Exactly solvable pieces for the SU(3) Heisenberg model on a six-coordinated tetragonal net, J = (3/4, 1/3, 1)

SU(3) spins, each with three colours, sit on an infinite six-coordinated tetragonal net. Its 3D cell has eight sites (A1 to A8), and A2(0,−1,0) is A2 shifted by (0,−1,0) cells. Each cell's 24 bonds form three symmetry classes:
class 1, J₁ = 3/4: A1–A2, A1–A2(0,−1,0), A3–A8, A3–A8(−1,0,0), A4–A6, A4–A6(1,0,0), A5–A7, A5–A7(0,−1,0) (making chains)
class 2, J₂ = 1/3: A1–A6, A1–A6(0,0,1), A2–A3, A2–A3(0,0,1), A4–A5, A4–A5(0,0,−1), A7–A8, A7–A8(0,0,1) (making chains)
class 3, J₃ = 1: A1–A3(0,−1,0), A1–A4, A2–A6(0,0,1), A2–A8(−1,0,1), A3–A7, A4–A7(0,−1,0), A5–A6(1,0,1), A5–A8(0,0,1) (making squares)
H = Σ J Pᵢⱼ counts each bond once, and Pᵢⱼ swaps two sites' colours. Bound the ground-state energy per site, e.

Decimal bounds are rounded outwards (lower ones down, upper ones up). Gaps and percentages come from the printed numbers.

Let pₖ be the mean of ⟨P⟩ over class k. The classes have 1, 1 and 1 bonds per site, so e = (3/4)p₁ + (1/3)p₂ + p₃. An operator inequality on a small piece, averaged over its symmetry copies, constrains p₁, p₂ and p₃ in any state. Minimizing e under such constraints gives a lower bound. A piece's sites are numbered as listed. The sum C of all swaps within a set equals Σ (column − row) over the boxes of its Young diagram, which has at most three rows, and subsets' diagrams combine by the Littlewood–Richardson rule. Diagrams are given by row lengths, in the order of the C terms.

Single bonds allow −1 ≤ p₁, p₂, p₃ ≤ 1, so e ≥ −25/12, with the optimum p = (−1, −1, −1).

Stars.
(a) On the four-arm star {A1, A2, A4, A2(0,−1,0), A3(0,−1,0)}, P₁₂+P₁₃+P₁₄+P₁₅ = C(1…5) − C(2…5) has minimum −2, at [2,2,1] [2,2] (C = −2, 0) and [3,1,1] [3,1] (C = 0, 2), and next −1, at [4,1] [4] (C = 5, 6). Its bonds 1–2, 1–4 (class 1) and 1–3, 1–5 (class 3) give 2p₁ + 2p₃ ≥ −2, which the last optimum's −4 violates.
(b) The four-arm star {A1, A4, A6, A3(0,−1,0), A6(0,0,1)} has the levels of (a). Its bonds 1–3, 1–5 (class 2) and 1–2, 1–4 (class 3) give 2p₂ + 2p₃ ≥ −2, which the last optimum's −4 violates.
(c) On the six-arm star {A1, A2, A4, A6, A2(0,−1,0), A3(0,−1,0), A6(0,0,1)}, P₁₂+P₁₃+P₁₄+P₁₅+P₁₆+P₁₇ = C(1…7) − C(2…7) has minimum −2, at [3,3,1] [3,3] (C = 1, 3), [4,2,1] [4,2] (C = 3, 5) and [5,1,1] [5,1] (C = 7, 9), and next −1. Its bonds 1–2, 1–5 (class 1), 1–4, 1–7 (class 2) and 1–3, 1–6 (class 3) give 2p₁ + 2p₂ + 2p₃ ≥ −2, which the last optimum's −6 violates.
By (a), (b) and (c), e = (1/3)(2p₁ + 2p₃) + (1/8)(2p₂ + 2p₃) + (1/24)(2p₁ + 2p₂ + 2p₃) ≥ −2/3 − 1/4 − 1/12 = −1, now at p = (0, 0, −1).

Simplices gain nothing, as p = (0, 0, −1) still satisfies the one inequality kept for these pieces: p₁ + p₂ + p₃ ≥ −3, from equal weights on the triangle {A1, A4, A6}.

Complete multipartite pieces.
(d) On the square {A1, A7(0,−1,0), A4, A3(0,−1,0)} (opposite corners first), P₁₃+P₁₄+P₂₃+P₂₄ = C(1…4) − C(3,4) − C(1,2) has minimum −2, at [2,1,1] [2] [1,1] (C = −2, 1, −1) and [2,2] [2] [2] (C = 0, 1, 1), up to swapping like groups of sites, and next 0, for example at [2,1,1] [1,1] [1,1] (C = −2, −1, −1). Its four bonds of class 3 give 4p₃ ≥ −2, which the last optimum's −4 violates.
By (a), (c) and (d), e = (5/24)(2p₁ + 2p₃) + (1/6)(2p₁ + 2p₂ + 2p₃) + (1/16)(4p₃) ≥ −5/12 − 1/3 − 1/8 = −7/8, now at p = (−1/2, 0, −1/2).

Pieces with weighted inner bonds gain nothing, as p = (−1/2, 0, −1/2) still satisfies all 33 inequalities kept for these pieces, which aren't listed here.

Trial states give upper bounds.
A group of n sites, antisymmetrized in n colours, has P = −1 inside. Between groups of n and m sites with s colours in common, ⟨P⟩ = s/(nm).
Colour {A1, A3(0,−1,0)} with 1,2, {A2, A6(0,0,1)} with 1,3, {A3, A7} with 2,3, {A4, A7(0,−1,0)} with 2,3, {A5, A8(0,0,1)} with 1,2, {A1(0,1,0), A4(0,1,0)} with 1,2, {A2(0,1,0), A6(0,1,1)} with 2,3 and {A5(0,1,0), A8(0,1,1)} with 1,3, and repeat by (1,0,0), (0,2,0) and (0,0,1). Then p₁ = 1/4, p₂ = 1/4 and p₃ = (8 × (−1) + 8 × 1/4)/16 = −3/8, so e ≤ −5/48 < −0.1041.
Colour {A1, A4, A6} with 1,2,3, {A2, A5(−1,0,0), A8(−1,0,1)} with 1,2,3 and {A3, A7} with 1,2, and repeat in every cell. Then p₁ = (−1 + 7 × 1/3)/8 = 1/6, p₂ = (−1 + 7 × 1/3)/8 = 1/6 and p₃ = (4 × (−1) + 4 × 1/3)/8 = −1/3, so e ≤ −11/72 < −0.1527.
Random colours have e = 25/36, and the second state gains 61/72 on that.

Each row keeps the pieces above it, except in the last column. Gaps run from the exact fractions above to the −11/72 of the second state, relative to that gain.
pieces added | inequalities kept for these pieces (the strongest for each left side) | e ≥ | gap | e ≥ from these and single bonds
single bonds | 6 | −2.0834 | 228% | −2.0834
stars | 16 | −1.0000 | 100% | −1.0000
simplices | 1 | −1.0000 | 100% | −2.0834
complete multipartite pieces | 1 | −0.8750 | 85% | −1.5834
pieces with weighted inner bonds | 33 | −0.8750 | 85% | −2.0834
The last column also rests on:
  for complete multipartite pieces, e = (3/4)p₁ + (1/3)p₂ + (1/4)(4p₃) ≥ −3/4 − 1/3 − 1/2 = −19/12
Of the inequalities kept in all rows together, 46 aren't printed above, as no bound in the table needs them.

So −0.8750 ≤ e ≤ −0.1527. The second state leaves slack 5/3 in (a), 2 in (c) and 2/3 in (d). Multiplied by 5/24, 1/6 and 1/16, that is 48%, 46% and 6% of the gap of 13/18. With e ≤ −11/72, single bonds and the lettered inequalities force p₁ ≤ 0.686; −0.500 ≤ p₃ ≤ 0.896.

With unweighted pieces alone, the bound depends on the number of colours as follows:
colours | inequalities that decide | e ≥
2 | 2p₃ ≥ −1 (two-arm star); 2p₁ + 2p₃ ≥ −1 (four-arm star); p₁ + p₂ + p₃ ≥ 0 (triangle) | −1/3
3 | 2p₁ + 2p₃ ≥ −2 (four-arm star); 2p₁ + 2p₂ + 2p₃ ≥ −2 (six-arm star); 4p₃ ≥ −2 (square) | −7/8
4 | p₃ ≥ −1 (bond); 2p₁ + 2p₃ ≥ −3 (four-arm star); 2p₁ + 2p₂ + 2p₃ ≥ −3 (six-arm star) | −11/8
5 | p₁ ≥ −1 (bond); p₃ ≥ −1 (bond); 2p₁ + 2p₂ + 2p₃ ≥ −4 (six-arm star) | −7/4
6 | p₁ ≥ −1 (bond); p₃ ≥ −1 (bond); 2p₁ + 2p₂ + 2p₃ ≥ −5 (six-arm star) | −23/12
8 | p₁ ≥ −1 (bond); p₂ ≥ −1 (bond); p₃ ≥ −1 (bond) | −25/12